Ising model on the honeycomb lattice, with J₁, J₂, J₃, J₅ and J₇

The infinite honeycomb lattice consists of the integer points (x, y) with x − y not divisible by 3, with metric R² = x² + xy + y². Each site has a spin σ = ±1, and H = Σ J σᵢσⱼ, counting each pair once, with couplings labelled by symmetry class.

class | R² | example | pairs per site
1 | 1 | (1,0) to (0,1) | 3/2
2 | 3 | (2,0) to (0,1) | 3
3 | 4 | (−1,0) to (1,0) | 3/2
5 | 9 | (−2,0) to (1,0) | 3
7 | 13 | (4,0) to (0,1) | 3

Bound the ground-state energy per site, E₀, for (J₁, J₂, J₃, J₅, J₇) = (3, 1, −1, 1, −1), (4, 2, −1, −1, 1), (20, 9, −19, 9, −21) and (5, 5, 3, 4, 4).

With spatial averages C = ⟨σᵢσⱼ⟩, the energy per site is E = (3/2)J₁C₁ + 3J₂C₂ + (3/2)J₃C₃ + 3J₅C₅ + 3J₇C₇. An inequality that holds in every state of a small cluster can be averaged over all the cluster's symmetry images. That makes it a linear constraint on these moments in any configuration, periodic or not. Below, a, b, c, … are the values on a cluster's sites, in order, and brackets give the classes of their pairs. Each step adds a constraint that the last optimum violates, and minimizes E again. The steps were picked from a wider search, with the final certificate known.

For (3, 1, −1, 1, −1), E = (9/2)C₁ + 3C₂ − (3/2)C₃ + 3C₅ − 3C₇. Term by term, E ≥ −15 at the moments (C₁, C₂, C₃, C₅, C₇) = (−1, −1, 1, −1, 1).
On the triangle a (1,0), b (2,0), c (0,1) [ab, ac in class 1; bc in 2], ⟨(a+b+c)²⟩ = 3 + 4C₁ + 2C₂ ≥ 1, as the sum is odd, so L₁ = 1 + 2C₁ + C₂ ≥ 0. It was −2 at the last optimum; now linear programming gives E ≥ −21/2 at (0, −1, 1, −1, 1).
On the equilateral triangle a (0,1), b (3,1), c (0,4) [all pairs in class 5], (a+b+c)² ≥ 1 gives L₂ = 1 + 3C₅ ≥ 0. It was −2; now E ≥ −17/2 at (0, −1, 1, −1/3, 1).
On (−1,0), (1,0), (2,1) [bc in 2; ab in 3; ac in 7], (b+c−a)² ≥ 1 gives L₃ = 1 + C₂ − C₃ − C₇ ≥ 0. It was −2; now E ≥ −7 at (−1, 1, 1, −1/3, 1).
On (−1,0), (1,0), (0,1) [bc in 1; ac in 2; ab in 3], (b+c−a)² ≥ 1 gives L₄ = 1 + C₁ − C₂ − C₃ ≥ 0. It was −2; now E ≥ −32/5 at (−3/5, 1/5, 1/5, −1/3, 1).
On (1,−1), (4,0), (0,1) [ac in 2; ab, bc in 7], (a−b+c)² ≥ 1 gives L₅ = 1 + C₂ − 2C₇ ≥ 0. It was −4/5; now E ≥ −11/2 at (−1/2, 0, 1/2, −1/3, 1/2).
On a (1,−1), b (1,0), c (2,0), d (4,0), e (0,1) [ab, bc, be in 1; ac, ae, ce in 2; cd in 3; bd in 5; ad, de in 7], ⟨(a+b+c−d+e)²⟩ = 5 + 6C₁ + 6C₂ − 2C₃ − 2C₅ − 4C₇ ≥ 1, so L₆ = 2 + 3C₁ + 3C₂ − C₃ − C₅ − 2C₇ ≥ 0. It was −2/3; now E ≥ −5 at (−2/3, 1/3, 0, −1/3, 2/3).
The certificate is E + 5 = (3/4)L₁ + (5/4)L₂ + (3/4)L₄ + (3/4)L₅ + (3/4)L₆, in which no term is negative. From above, a search of periodic cells suggests σ = −1 only where x − y ≡ 1, 4, 8, 11 mod 12 (8-site cell). Per cell 10 of 12, 8 of 24, 6 of 12, 16 of 24 and 4 of 24 pairs are antiparallel, which matches the optimum, so E₀ = −5.
Relative to the ordering energy (a uniformly random configuration’s energy minus this one’s), 5, the gap went 200%, 110%, 70%, 40%, 28%, 10%, 0, and dropping one constraint reopens it to 6.7% (L₁), 50% (L₂), 20% (L₄), 6.7% (L₅) or 10% (L₆). For general couplings the multipliers are (9J₁ − 12J₂ + 15J₃ − 6J₇)/8 on L₁, (4J₂ + 8J₅ + 2J₇ − J₁ − 3J₃)/8 on L₂, (3J₁ − 12J₂ − 3J₃ − 6J₇)/8 on L₄, (3J₁ − 12J₂ + 9J₃ − 18J₇)/8 on L₅ and (12J₂ + 6J₇ − 3J₁ − 9J₃)/8 on L₆. Varying J₂ alone, the proof holds for 1/2 ≤ J₂ ≤ 3/2. Above 3/2 the structure is beaten by σ = −1 only where x + y ≡ 0 mod 2 (4-site cell), with moments (−1/3, −1/3, 1, −1/3, −1/3).

For (4, 2, −1, −1, 1), E = 6C₁ + 6C₂ − (3/2)C₃ − 3C₅ + 3C₇. With L₁ to L₆, E ≥ −12 at (0, −1, 0, 1, −1).
On the sites of L₅, (a+b+c)² ≥ 1 gives L₇ = 1 + C₂ + 2C₇ ≥ 0. It was −2; now E ≥ −33/4 at (−1/2, 0, 1/2, 1, −1/2).
On (−1,0), (1,0), (2,0) [bc in 1; ab in 3; ac in 5], (b+c−a)² ≥ 1 gives L₈ = 1 + C₁ − C₃ − C₅ ≥ 0. It was −1; now E ≥ −15/2 at (−1/3, −1/3, −1/3, 1, −1/3).
On a (1,0), b (2,0), c (0,1), d (2,1), e (0,2) [ab, ac, bd, ce in 1; ad, ae, bc, de in 2; be, cd in 3], ⟨(a+b+c+d+e)²⟩ = 5 + 8C₁ + 8C₂ + 4C₃ ≥ 1, so L₉ = 1 + 2C₁ + 2C₂ + C₃ ≥ 0. It was −2/3; now E ≥ −27/4 at (0, −1/2, 0, 1, −1/4).
On (2,0), (0,1), (1,2) [all pairs in class 2], (a+b+c)² ≥ 1 gives L₁₀ = 1 + 3C₂ ≥ 0. It was −1/2; now E ≥ −13/2 at (−1/3, −1/3, 1/3, 1/3, −1/3).
The certificate is E + 13/2 = (3/2)L₇ + 3L₈ + (3/2)L₉ + (1/2)L₁₀. Take σ = −1 only where 4x − y ≡ 1, 2, 4, 11 mod 12 (8-site cell). Per cell 8 of 12, 16 of 24, 4 of 12, 8 of 24 and 16 of 24 pairs are antiparallel, which matches the optimum, so E₀ = −13/2.
Relative to the ordering energy, 13/2, the gap went 85%, 27%, 15%, 3.8%, 0, and dropping one constraint reopens it to 31% (L₇), 27% (L₈), 15% (L₉) or 3.8% (L₁₀). The simpler choice of σ = −1 only at (1,0), (2,0), (0,1), with periods (3,0), (0,3) (6-site √3×√3 cell) has moments (−1/9, −1/3, −1/9, 1, −1/9), so the certificate's nonzero term is L₇ = 4/9, and it lies (3/2)·(4/9) = 2/3 above the lower bound.

For (20, 9, −19, 9, −21), E = 30C₁ + 27C₂ − (57/2)C₃ + 27C₅ − 63C₇. With L₁ to L₁₀, E ≥ −401/6 at (−1/3, 1/9, 5/9, −1/3, 5/9).
The certificate is E + 401/6 = (251/24)L₂ + (29/4)L₃ + (135/8)L₄ + (47/2)L₅ + (35/8)L₆. Take σ = −1 only at (0,−1), (5,0), (0,1), (2,1), (1,3), (1,5), with periods (3,3), (−3,6) (18-site 3×3 cell). Per cell 18 of 27, 24 of 54, 6 of 27, 36 of 54 and 12 of 54 pairs are antiparallel, which matches the optimum, so E₀ = −401/6.
Relative to the ordering energy, 401/6, dropping one constraint reopens the gap to 31% (L₂), 5.8% (L₃), 26% (L₄), 23% (L₅) or 4.4% (L₆). For general couplings the multipliers are (3J₁ + 4J₂ + J₃ + 24J₅ + 2J₇)/24 on L₂, (4J₂ + 2J₇ − 3J₁ − 5J₃)/4 on L₃, (3J₁ − 12J₂ − 3J₃ − 6J₇)/8 on L₄, (J₃ − 2J₂ − 4J₇)/2 on L₅ and (3J₁ + 4J₂ + J₃ + 2J₇)/8 on L₆. Varying J₂ alone, the proof holds for 7/4 ≤ J₂ ≤ 81/4. Below 7/4 the structure is beaten by σ = −1 only where x − y ≡ 1, 4, 8, 11 mod 12 (8-site cell), with moments (−2/3, 1/3, 0, −1/3, 2/3).

For (5, 5, 3, 4, 4), E = (15/2)C₁ + 15C₂ + (9/2)C₃ + 12C₅ + 12C₇. With L₁ to L₁₀, E ≥ −15 at (1/3, −1/3, −1, −1/3, −1/3).
On a (2,−2), b (1,−1), c (1,0), d (2,0), e (4,0), f (0,1), g (2,1), k (3,1), l (0,2), m (1,2), add these lines, whose means follow the arrows:
  3(ab + ek) + 2(bc + cd + cf + dg + gk + gm) − (fl + lm) → 16C₁
  3(bf + km) + 2(ac + bd + cg + df + dk + dm + eg + fm) → 22C₂
  2(ad + cm + de + fg) → 8C₃
  3(bm + fk) + 2(ag + ce) → 10C₅
  5(am + ef) + 3(ak + be) → 16C₇
  2(bg + ck) − 2(bl + kl) → 0, in a further class 4, with R² = 7
  4bk − (al + el) − 2ae → 0, in a further class 6, with R² = 12
Over 2¹⁰ states the least sum is −16, so L₁₁ = 8 + 8C₁ + 11C₂ + 4C₃ + 5C₅ + 8C₇ ≥ 0. It was −4/3; now E ≥ −55/4 at (1/2, −1/3, −1, −1/3, −1/3).
On a (1,−3), b (2,−2), c (0,−1), d (1,−1), e (3,−1), f (1,0), g (2,0), k (4,0), l (−1,1), m (0,1), o (2,1), p (0,2), r (−2,3), add:
  6(dg + dm + gm) + 2(bc + be + bf + cf + cl + ef + eo + fl + fo + fp + lp + op) + ab + ac + ek + ko + lr + pr → 48C₂
  4(ad + gk + mr) → 12C₃
  2(bl + bo + ce + cp + ep + lo) → 12C₅
  4(ag + am + dk + dr + gr + km) → 24C₇
  2(bp + co + el) − (ae + al + bk + cr + kp + or) → 0, in class 6
Over 2¹³ states the least sum is −24, so L₁₂ = 2 + 4C₂ + C₃ + C₅ + 2C₇ ≥ 0. It was −4/3; now E ≥ −51/4 at (−1/6, −1/3, 1/3, −1/3, −1/3).
On the sites of L₆, ⟨(a+b+c+d+e)²⟩ = 5 + 6C₁ + 6C₂ + 2C₃ + 2C₅ + 4C₇ ≥ 1, so L₁₃ = 2 + 3C₁ + 3C₂ + C₃ + C₅ + 2C₇ ≥ 0. It was −1/6; now E ≥ −89/7 at (−1/21, −1/7, −5/21, −1/3, −3/7).
The certificate is E + 89/7 = (31/14)L₂ + (3/2)L₇ + (6/7)L₁₁ + (6/7)L₁₂ + (3/14)L₁₃. Take σ = −1 only where x − y ≡ 1, 2, 5 mod 9 (6-site cell). Per cell 5 of 9, 8 of 18, 7 of 9, 12 of 18 and 14 of 18 pairs are antiparallel, and the moments are (−1/9, 1/9, −5/9, −1/3, −5/9), so −89/7 ≤ E₀ ≤ −37/3. The gap, (6/7)·(4/9) = 8/21, comes from L₁₂ = 4/9. The search did not close it.
Relative to the ordering energy, 37/3, the gap went 22%, 11%, 3.4%, 3.1%, and dropping one constraint widens it to 39% (L₂), 17% (L₇), 7.2% (L₁₁), 11% (L₁₂) or 3.4% (L₁₃). The simpler choice of σ = −1 only where x + y ≡ 0 mod 2 (4-site cell) has moments (−1/3, −1/3, 1, −1/3, −1/3), so the certificate's nonzero terms are L₁₁ = 4/3 and L₁₂ = 2/3, and it lies (6/7)·(4/3) + (6/7)·(2/3) = 12/7 above the lower bound.

The searches whose results were kept took 0.5 s.